A quantum Hall bilayer at total filling 2/3 of graphene's N = 3 Landau level, with bare Coulomb repulsion

Spin-polarized electrons, half in each of two infinite planes, are confined to graphene's N = 3 Landau level, at total filling ν = 2/3, with no tunnelling. Lengths are in magnetic lengths ℓ, and energies in e²/ℓ. The pair potential is v(r) = 1/r, with transform v̂(k) = 2π/k. The level's form factor is F = 1 − (5/4)x + (1/4)x² − (1/96)x³, with x = k². Between the layers it is v_o = v(√(r² + d²)), for separations d = 0.3, 0.6 and 3. We bound ε, the least interaction energy per particle less the uniform mean field, in this projected model.

Bounds are rounded outwards: lower ones and their terms down, and upper ones (the trial states' energies) up. Gaps and percentages come from the printed numbers.

A particle has on average aₘ ≥ 0 partners of relative angular momentum m in its own layer, and bₘ ≥ 0 in the other. The guiding centres Rⱼ have three nonnegative structure factors s = ⟨|Σⱼσⱼ exp(ik·Rⱼ)|²⟩/N, averaged over angles. In s₊, σ = 1 and the mean density's peak is removed; in s₋, σ = ±1 by layer; and in sₓ, σ flips the layer. With [f] = ∫s f exp(−x/2) dx, x = k² and Laguerre's Lₘ(x),

aₘ = 2/3 − 2(−1)ᵐ + ([Lₘ]₊ + [Lₘ]₋)/2, bₘ = 2/3 + ([Lₘ]₊ − [Lₘ]₋)/2, [Lₘ]ₓ = (−1)ᵐ(2 − bₘ).

The last relation holds because swapping a pair's labels is, by the statistics, swapping its positions. Likewise aₘ = 0 for even m. With U_± = F²(v̂ ± v̂_o)/(8π), ε = ε₀ + ([U₊]₊ + [U₋]₋)/2, where ε₀ = −½∫(U₊ + U₋) exp(−x/2) dx = −0.31517, rounded down. Since s ≥ 0, any W ≤ U has [W] ≤ [U], and any Y ≥ 0 has [Y] ≥ 0. A certificate is a W whose moment the constraints bound from below. Interval arithmetic proves each inequality for all x > 0.

d = 0.3.
W₊ = 0.01577L₀ − 0.000005L₁ + 0.00742L₂ + 0.00288L₃ + 0.00849L₄ + 0.008005L₅ + 0.004095L₆ + 0.000295L₇ = 0.04695 − 0.124095x + 0.21467x²/2 − 0.209115x³/6 + 0.120265x⁴/24 − 0.03877x⁵/120 + 0.00616x⁶/720 − 0.000295x⁷/5040 ≤ U₊
W₋ = 0.01534L₀ + 0.000005L₁ + 0.00744L₂ + 0.0029L₃ + 0.00841L₄ + 0.008005L₅ + 0.004085L₆ + 0.000305L₇ = 0.04649 − 0.123895x + 0.21433x²/2 − 0.208965x³/6 + 0.120385x⁴/24 − 0.03892x⁵/120 + 0.00622x⁶/720 − 0.000305x⁷/5040 ≤ U₋
Y = 0.00002L₀ − 0.00001L₁ + 0.00002L₂ − 0.00002L₃ + 0.00001L₄ − 0.00001L₇ = 0.00001 + 0.00006x − 0.00019x²/2 + 0.00033x³/6 − 0.00034x⁴/24 + 0.00021x⁵/120 − 0.00007x⁶/720 + 0.00001x⁷/5040 ≥ 0

x | 0.5 | 1 | 1.2 | 1.9 | 4 | 5.5 | 5.6 | 5.8
U₊ | 0.1217 | 0.00005 | 0.0098 | 0.0892 | 0.0860 | 0.0003 | 0.00002 | 0.0025
W₊ | 0.0077 | 0.00003 | 0.0020 | 0.0173 | 0.0234 | 0.00003 | −0.0001 | 0.0007
U₋ | 0.0129 | 7×10⁻⁶ | 0.0016 | 0.0182 | 0.0251 | 0.0001 | 6×10⁻⁶ | 0.0009
W₋ | 0.0073 | −0.0004 | 0.0016 | 0.0168 | 0.0230 | −0.00003 | −0.0001 | 0.0008
Y | 0.00002 | 0.00002 | 0.00001 | 0.00001 | 0.00005 | 0.0001 | 0.0001 | 0.0001

So [W₊]₊ + [W₋]₋ − [Y]ₓ = 0.09714 − 0.0939ν + 0.00045b₀ + 0.00578a₃ + 0.00009b₄ + 0.01601a₅ + 0.00001b₆ + 0.0006a₇, and ε ≥ −0.31517 + 0.01727 = −0.29790.

d = 0.6.
W₊ = 0.023345L₀ − 0.000005L₁ + 0.010625L₂ + 0.00468L₃ + 0.012495L₄ + 0.011765L₅ + 0.006065L₆ + 0.00066L₇ = 0.06963 − 0.1851x + 0.32212x²/2 − 0.31671x³/6 + 0.185395x⁴/24 − 0.062015x⁵/120 + 0.010685x⁶/720 − 0.00066x⁷/5040 ≤ U₊
W₋ = 0.022845L₀ + 0.000005L₁ + 0.010575L₂ + 0.0047L₃ + 0.012265L₄ + 0.011765L₅ + 0.006065L₆ + 0.00067L₇ = 0.06889 − 0.18422x + 0.32096x²/2 − 0.31616x³/6 + 0.185515x⁴/24 − 0.062225x⁵/120 + 0.010755x⁶/720 − 0.00067x⁷/5040 ≤ U₋
Y = 0.00003L₀ − 0.00001L₁ + 0.00002L₂ − 0.00002L₃ + 0.00001L₄ − 0.00001L₇ = 0.00002 + 0.00006x − 0.00019x²/2 + 0.00033x³/6 − 0.00034x⁴/24 + 0.00021x⁵/120 − 0.00007x⁶/720 + 0.00001x⁷/5040 ≥ 0

x | 0.5 | 1 | 1.1 | 2 | 4 | 5.5 | 5.6 | 7
U₊ | 0.1113 | 0.00004 | 0.0027 | 0.0859 | 0.0723 | 0.0003 | 0.00001 | 0.0978
W₊ | 0.0112 | 0.00003 | 0.0011 | 0.0294 | 0.0349 | 0.0001 | −0.0001 | 0.0602
U₋ | 0.0233 | 0.00001 | 0.0008 | 0.0344 | 0.0388 | 0.0002 | 9×10⁻⁶ | 0.0646
W₋ | 0.0108 | −0.0003 | 0.0008 | 0.0288 | 0.0342 | 0.0001 | −0.0001 | 0.0611
Y | 0.00003 | 0.00003 | 0.00003 | 0.00002 | 0.0001 | 0.0001 | 0.0001 | 0.0002

So [W₊]₊ + [W₋]₋ − [Y]ₓ = 0.13988 − 0.13926ν + 0.00053b₀ + 0.00007b₂ + 0.00938a₃ + 0.00024b₄ + 0.02353a₅ + 0.00133a₇, and ε ≥ −0.3152 + 0.0235 = −0.2917.

d = 3.
W₊ = 0.028925L₀ − 0.000005L₁ + 0.012715L₂ + 0.00636L₃ + 0.015245L₄ + 0.01463L₅ + 0.00769L₆ + 0.001165L₇ = 0.086725 − 0.23293x + 0.40938x²/2 − 0.408215x³/6 + 0.24452x⁴/24 − 0.085235x⁵/120 + 0.015845x⁶/720 − 0.001165x⁷/5040 ≤ U₊
W₋ = 0.028905L₀ + 0.000005L₁ + 0.012725L₂ + 0.00637L₃ + 0.015255L₄ + 0.01463L₅ + 0.00769L₆ + 0.001165L₇ = 0.086745 − 0.23303x + 0.40948x²/2 − 0.408265x³/6 + 0.24453x⁴/24 − 0.085235x⁵/120 + 0.015845x⁶/720 − 0.001165x⁷/5040 ≤ U₋
Y = 0.00001L₀ − 0.00001L₁ + 0.00001L₂ − 0.00001L₃ + 0.00001L₄ = 0.00001 − 0.00002x + 0.00004x²/2 − 0.00003x³/6 + 0.00001x⁴/24 ≥ 0

x | 0.5 | 1 | 1.6 | 4 | 5.5 | 5.9 | 11.7 | 15
U₊ | 0.07533 | 0.00003 | 0.03277 | 0.05569 | 0.00022 | 0.00365 | 1.120 | 0.7217
W₊ | 0.01354 | −0.00005 | 0.01905 | 0.04298 | 0.00017 | 0.00283 | 1.119 | 0.6123
U₋ | 0.05921 | 0.00003 | 0.03133 | 0.05542 | 0.00022 | 0.00364 | 1.120 | 0.7217
W₋ | 0.01352 | −0.00009 | 0.01901 | 0.04297 | 0.00015 | 0.00279 | 1.119 | 0.6150
Y | 4×10⁻⁶ | 0.00001 | 0.00001 | 0.00004 | 0.00005 | 0.00007 | 0.00231 | 0.00843

So [W₊]₊ + [W₋]₋ − [Y]ₓ = 0.16956 − 0.17345ν + 0.00003b₀ + 0.01273a₃ + 0.02926a₅ + 0.00233a₇, and ε ≥ −0.3152 + 0.0269 = −0.2883.

Upper bounds come from Hartree–Fock states. In a coherent one every electron is in the layers' even superposition, and in a staggered one each layer has its own shifted copy of the pattern.

State | d = 0.3 | d = 0.6 | d = 3
coherent uniform occupation | −0.1910 | −0.179 | −0.144
coherent stripes | −0.2585 (period 6.6) | −0.244 (period 6.6) | −0.197 (period 6.6)
coherent triangular Wigner crystal | −0.2460 (of holes) | −0.233 (of holes) | −0.189 (of holes)
coherent triangular crystal of 2-particle bubbles | −0.2599 (of holes) | −0.245 (of holes) | −0.198 (of holes)
coherent triangular crystal of 3-particle bubbles | −0.2628 (of holes) | −0.248 (of holes) | −0.200 (of holes)
coherent triangular crystal of 4-particle bubbles | −0.2542 (of holes) | −0.240 (of holes) | −0.195 (of holes)
coherent triangular crystal of 5-particle bubbles | −0.2407 (of holes) | −0.227 (of holes) | −0.186 (of holes)
staggered stripes | −0.2495 (period 11.7) | −0.244 (period 6.7) | −0.245 (period 6.6)
staggered triangular Wigner crystal | −0.2223 | −0.219 | −0.213
staggered square Wigner crystal | −0.2325 | −0.228 | −0.220
staggered square crystal of 2-particle bubbles | −0.2447 | −0.245 | −0.247

Optimized lower bounds follow, first from the pair constraints up to a given m, and last with one group of them left out.

Constraints | d = 0.3 | d = 0.6 | d = 3 | Time
s ≥ 0 alone | −0.3152 | −0.316 | −0.316 | –
m ≤ 1 | −0.3152 | −0.316 | −0.316 | 0.3 s
m ≤ 3 | −0.3152 | −0.316 | −0.316 | 0.3 s
m ≤ 5 | −0.3080 | −0.307 | −0.306 | 0.3 s
m ≤ 7 | −0.2978 | −0.292 | −0.289 | 0.3 s
m ≤ 11 | −0.2970 | −0.291 | −0.289 | 0.5 s
m ≤ 15 | −0.2969 | −0.291 | −0.288 | 0.7 s
m ≤ 19 | −0.2969 | −0.291 | −0.288 | 0.9 s
m ≤ 19 without the statistics' zeros | −0.2970 | −0.292 | −0.288 | –
m ≤ 18 without aₘ ≥ 0 | −0.3140 | −0.314 | −0.314 | –
m ≤ 19 without bₘ ≥ 0 | −0.2975 | −0.292 | −0.288 | –
m ≤ 19 without sₓ ≥ 0 | −0.2969 | −0.291 | −0.288 | –

With gaps relative to the best trial energy:
At d = 0.3, −0.2969 ≤ ε ≤ −0.2628 (13%).
At d = 0.6, −0.291 ≤ ε ≤ −0.248 (17%).
At d = 3, −0.288 ≤ ε ≤ −0.247 (17%).

The first amplitudes at the relaxations' optima are uncertified, and 0 means under 0.0005.

m | 0 | 1 | 2 | 3 | 4 | 5 | 6 | 7
pseudopotential Vₘ in a layer | 0.470 | 0.349 | 0.345 | 0.310 | 0.306 | 0.282 | 0.247 | 0.214
d = 0.3, Vₘ across | 0.426 | 0.340 | 0.323 | 0.298 | 0.284 | 0.262 | 0.236 | 0.212
d = 0.3, aₘ | 0 | 1.49 | 0 | 0 | 0 | 0 | 0 | 1.36
d = 0.3, bₘ | 0 | 1.10 | 0.08 | 2.70 | 0 | 0.53 | 0.02 | 2.86
d = 0.6, Vₘ across | 0.390 | 0.326 | 0.305 | 0.283 | 0.267 | 0.247 | 0.226 | 0.207
d = 0.6, aₘ | 0 | 1.61 | 0 | 0 | 0 | 0 | 0 | 0.13
d = 0.6, bₘ | 0 | 1.00 | 0 | 2.78 | 0 | 0 | 2.07 | 1.24
d = 3, Vₘ across | 0.228 | 0.214 | 0.203 | 0.193 | 0.184 | 0.175 | 0.168 | 0.161
d = 3, aₘ | 0 | 1.61 | 0 | 0 | 0 | 0 | 0 | 0
d = 3, bₘ | 0 | 0 | 1.60 | 2.40 | 0 | 0.27 | 0.97 | 1.38